Closed-form bounds for a C₁₂H₁₂ non-Kekulé diradical with one hexagon in the Hubbard model

The molecule is C₁₂H₁₂, with the SMILES [CH2]C(=C)c1ccc([CH2])cc1C=C. Its 12 carbons, numbered in that order, have one π orbital each, and the 12 bonds are 1–2–3, 4–5–6–7–8, 9–10–11–12, 2–4, 4–10 and 7–9. The Hamiltonian is H = −t Σ hᵢⱼ + U Σ nᵢ↑nᵢ↓, where hᵢⱼ = Σσ (c†ᵢσ cⱼσ + h.c.) hops along a bond. Here t = 1 and U = 2.4, so energies are in units of t.

We bracket E₀, the lowest energy of this finite lattice model with 12 π electrons, from the bond graph and its spectrum. Working figures are rounded, while bounds come from interval arithmetic.

Bounds are rounded outwards (lower ones down, upper ones up), and working figures to the nearest. Gaps and percentages come from the printed bounds.

The graph is bipartite, with the seven atoms 1, 3, 4, 6, 8, 9 and 11 on one sublattice and five on the other, so by Lieb's theorem the ground state has spin 1. Its adjacency matrix A has two zero eigenvalues, and the others are ±x, where y = x² solves y⁵ − 12y⁴ + 50y³ − 89y² + 65y − 15 = 0. So x = 2.3213, 1.7321, 1.4789, 1 and 0.6513. Dropping the repulsion gives E₀ ≥ −2Σx ≥ −14.368.

Langer and Mattis's bound splits H − 7.2 by spin, into two copies of Tσ + 0.6Σsᵢ(nᵢσ − ½), where Tσ is one spin's hopping and sᵢ = 2nᵢ,−σ − 1 = ±1 is conserved. With s the diagonal matrix of those signs, each is at least −½tr√(A² + 0.36 − 0.6(As + sA)). Changing sign on one sublattice reverses only the last term, so by concavity it can be dropped:
E₀ ≥ 7.2 − tr√(A² + 0.36) ≈ 7.2 − 2(2.3976 + 1.8331 + 1.5960 + 1.1662 + 0.8855) − 2×0.6 = −9.7568, and the certified bound is E₀ ≥ −9.757.

Counting closed walks avoids the eigenvalues. From tr A² = 24, Jensen's inequality gives E₀ ≥ 7.2 − 12√(2 + 0.36) ≥ −11.235. The graph has 12 bonds, 16 two-bond paths, 19 three-bond paths, four three-armed stars and one 6-cycle, so tr A⁴ = 2×12 + 4×16 = 88 and tr A⁶ = 2×12 + 12×16 + 6×19 + 12×4 + 12×1 = 390. The Gauss rule with these moments of y = x² has nodes at the roots of 60y² − 321y + 202, 0.7285 and 4.6215, with weights 8.0806 and 3.9194. It can only overestimate √(y + 0.36), whose fourth derivative is negative, so E₀ ≥ −9.979, which recovers 85% of the 1.478 that Jensen lost.

For upper bounds, let the two spins fill the negative levels of −A with opposite staggered potentials ±Δ. At Δ = 0.7, with ω = √(x² + Δ²), each eigenvalue ±x contributes −x²/ω to the hopping energy and Δ/ω to the total staggered moment.

x | eigenvalues | ω | x²/ω | Δ/ω
2.3213 | 2 | 2.425 | 2.222 | 0.289
1.7321 | 2 | 1.868 | 1.606 | 0.375
1.4789 | 2 | 1.636 | 1.337 | 0.428
1.0000 | 2 | 1.221 | 0.819 | 0.573
0.6513 | 2 | 0.956 | 0.444 | 0.732
0.0000 | 2 | 0.700 | 0.000 | 1.000

The hopping energy is −12.856, and the moment per atom is m = 0.5662. Each atom's double occupancy is (1 − mᵢ²)/4, and uneven moments only lower the total, so this spin-density wave's repulsion is at most 7.2(1 − m²) ≈ 4.892, and E₀ ≤ −7.963. A self-consistent unrestricted determinant reaches −8.113, with |n↑ − n↓| = 0.77 (8), 0.75 (1, 3), 0.62 (12), 0.49 (9), 0.46 (11), 0.45 (6), 0.40 (5), 0.38 (2, 4), 0.34 (10) and 0.33 (7) on the atoms in brackets.

A product of singlets puts the six-electron ground state on the hexagon {4, 5, 6, 7, 9, 10} (at most −4.9928) and the two-electron one on 2–3 and 11–12 (1.2 − √5.44 = −1.1324 each), and leaves one electron on each of atoms 1 and 8. The other four bonds average to zero, so E₀ ≤ −7.257.

With the unrestricted determinant, −9.757 ≤ E₀ ≤ −8.113, a gap of 20% of that state's binding energy from separate atoms. Redoing the closed-form constructions at other U gives:

U | E₀ ≥ | ≤ spin-density wave | ≤ product of singlets | gap to the best of these
0.5 | −13.183 | −12.917 | −10.806 | 2.1%
1 | −12.127 | −11.493 | −9.724 | 5.5%
2 | −10.356 | −8.858 | −7.881 | 17%
4 | −7.841 | −5.461 | −5.325 | 44%
8 | −5.074 | −2.924 | −2.992 | 70%
16 | −2.849 | −1.490 | −1.552 | 84%